14 spin-polarized electrons in a two-dimensional parabolic dot

N = 14 spin-polarized electrons have H = Σ½(pᵢ² + rᵢ²) + ΣV(rᵢⱼ) on ℝ², in oscillator units, with V = 0.5/r for each of 91 pair distances r. The ratio of the oscillator length to the effective Bohr radius is thus 0.5. E is the ground-state energy.

Bounds are rounded outwards (lower ones down, upper ones up). Gaps come from the printed numbers.

Filling shells gives 1 × 1 + 2 × 2 + 3 × 3 + 4 × 4 + 4 × 5 = 50 for V = 0, of which 49 is internal. Keeping fractions x of the internal kinetic energy and y of the trap leaves 49√(xy).

Tangent: convexity in r² gives 1/r ≥ 3/(2 × 2.95) − r²/(2 × 2.95³). Over 91 pairs that uses 14 × 0.5/2.95³ = 0.27267 of the trap, so E ≥ 1 + 49√0.72733 + 68.25/2.95, at least 65.92.

Pairs: give them 0.02 of the kinetic energy and 0.29 of the trap, as 0.04p²/14 + 0.29r²/28 + 0.5/r each. Its levels are certified to be at least 0.2692 in odd states. So E ≥ 1 + 49√(0.98 × 0.71) + 91 × 0.2692 ≥ 66.37. Giving them everything, as Hall and Post do, yields 51.52.

Onsager: centre a countercharge 14 on the centre of mass, ρ = 0, with surface density ∝ √(3.9² − ρ²). In the plane its potential is at least 10.5π(1 − ρ²/30.42)/3.9, and its self-energy is 58.8π/3.9. Spreading each electron on a sphere of radius 3.9/√42 costs at most √42/3.9. As field energy is positive, ΣV + 0.27805 × ½Σρᵢ² ≥ 0.5 × (71.048 − 23.264) up to rounding, so E ≥ 1 + 49√0.72195 + 23.892, at least 66.52.

From above, average the C(5, 4) determinants of least quanta at internal frequency Ω. By relative quanta q, with 1/r in units of √(πΩ/2):
q | pairs | ⟨1/r⟩ | product
1 | 595/16 | 1/2 | 18.594
3 | 511/16 | 3/8 | 11.977
5 | 273/16 | 5/16 | 5.332
7 | 77/16 | 35/128 | 1.316
The sum is 37.219, so the energy is 1 + 24.5(Ω + 1/Ω) + 23.324√Ω, and Ω = 0.81 gives E ≤ 72.09.

Relative to the shift 72.09 − 50, the gaps are 28% for the tangent, 26% for pairs and 25% for Onsager, so 66.52 ≤ E ≤ 72.09.

For other N:
N | free | tangent point | tangent bound | radius | Onsager | Ω | upper
7 | 18 | 2.55 | 22.27 | 3.55 | 21.59 | 0.85 | 23.70
13 | 45 | 2.9 | 58.85 | 3.85 | 59.12 | 0.81 | 64.16
15 | 55 | 3 | 73.14 | 3.95 | 74.13 | 0.8 | 80.22
28 | 140 | 3.55 | 196.07 | 4.5 | 206.66 | 0.76 | 220.58